Ising model on the rectangular lattice: how to share the energy among clusters

The infinite rectangular lattice consists of the integer points (x, y), with metric R² = x² + 2y². Each site has a spin σ = ±1, and H = Σ J σᵢσⱼ, counting each pair once, with couplings labelled by symmetry class.

class | R² | example | pairs per site
1 | 1 | (0,0) to (1,0) | 1
2 | 2 | (0,0) to (0,1) | 1
5 | 6 | (0,0) to (2,1) | 2

Bound the ground-state energy per site, E₀, for (J₁, J₂, J₅) = (5, 3, −1), (−20, −7, 4) and (6, −5, 2).

With spatial averages C = ⟨σᵢσⱼ⟩, the energy per site is E = J₁C₁ + J₂C₂ + 2J₅C₅. If a cluster's energy ε averages to E over its symmetry images, then E₀ ≥ min ε. Equal shares divide each coefficient by the number of such terms in the cluster. Optimized shares, from a linear program, move weight between terms that are congruent under the lattice's symmetries. Consistent marginals also allow differences of congruent products that are not in H, which average to zero too. Every bound is checked exactly on all states. The clusters need not be nested, and a site's letter also stands for its value.

sites | cluster | terms in C₁, C₂, C₅ | states up to symmetry
4 | a (−1,0), b (0,0), c (0,1), d (1,1) | 2, 1, 1 | 10
6 | a (0,0), b (1,0), c (2,0), d (0,1), e (1,1), f (2,1) | 4, 3, 2 | 24
8 | a (−1,0), b (0,0), c (1,0), d (2,0), e (−1,1), f (0,1), g (1,1), k (2,1) | 6, 4, 4 | 76
10 | a (−1,0), b (0,0), c (1,0), d (2,0), e (3,0), f (−1,1), g (0,1), k (1,1), l (2,1), m (3,1) | 8, 5, 6 | 288
11 | a (0,0), b (1,0), c (2,0), d (−1,1), e (0,1), f (1,1), g (2,1), k (3,1), l (0,2), m (1,2), o (2,2) | 8, 6, 8 | 624

The 4-site cluster can be checked by hand. The table below lists its states up to symmetry and a flip of all spins, with their sums of the terms in C₁, C₂, C₅, and their energies.
For (5, 3, −1), equal shares for (C₁, C₂, C₅) are (5/2, 3, −2), which gives ε₁ ≥ −6.
For (−20, −7, 4), equal shares are (−10, −7, 8), which gives ε₂ ≥ −21.
For (6, −5, 2), equal shares are (3, −5, 4), which gives ε₃ ≥ −9.

abcd | sums of its terms | 2ε₁ | ε₂ | ε₃
++++ | 2, 1, 1 | 12 | −19 | 5
+++− | 0, 1, −1 | 10 | −15 | −9
++−+ | 0, −1, 1 | −10 | 15 | 9
++−− | 2, −1, −1 | 8 | −21 | 7
+−+− | −2, −1, −1 | −12 | 19 | −5
+−−+ | −2, 1, 1 | −8 | 21 | −7

For (5, 3, −1), take σ = −1 only where x + y ≡ 0 mod 2 (2-site cell). Its moments (C₁, C₂, C₅) are (−1, −1, −1), so E₀ ≤ −6. The table gives a lowest state of each cluster under equal shares, and its lower bounds. Gaps, in brackets, are relative to the ordering energy (a uniformly random configuration’s energy minus this one’s), 6. Consistent marginals gain nothing over optimized shares on these clusters. An entry “same” repeats the bound to its left.

sites | lowest state | equal | optimized
4 | +−+− | −6 | same
6 | +−+−+− | −6 | same
8 | +−−+−++− | −20/3 (11%) | −6
10 | +−++−−+−−+ | −37/6 (2.8%) | −6
11 | +−++−+−++−+ | −6 | same

So E₀ = −6. On 8 sites equal shares pick +−−+−++−, which, averaged over the cluster's symmetries, gives ⟨bc⟩ = 1 but ⟨ab⟩ = −1, although these are congruent.

For (−20, −7, 4), take σ = −1 only where y ≡ 0 mod 2 (2-site cell). Its moments are (1, −1, −1), so E₀ ≤ −21. Gaps, in brackets, are relative to the ordering energy, 21. Consistent marginals gain nothing over optimized shares on these clusters.

sites | lowest state | equal | optimized
4 | ++−− | −21 | same
6 | +++−−− | −21 | same
8 | ++−−++−− | −65/3 (3.2%) | −21
10 | +++++−−−−− | −21 | same
11 | +++−−−−−+++ | −21 | same

So E₀ = −21.

For (6, −5, 2), take σ = −1 only where x ≡ 0, 1 mod 4 (4-site cell). Its moments are (0, 1, −1), so E₀ ≤ −9. Gaps, in brackets, are relative to the ordering energy, 9. Consistent marginals gain nothing over optimized shares on these clusters.

sites | lowest state | equal | optimized
4 | +++− | −9 | same
6 | ++−++− | −9 | same
8 | +−−++−−+ | −11 (22%) | −9
10 | +−++−+−++− | −28/3 (3.7%) | −9
11 | ++−−++−−++− | −9 | same

So E₀ = −9.

The linear programs for the two largest clusters took 0.1 s on 10 sites and 0.2 s on 11 sites.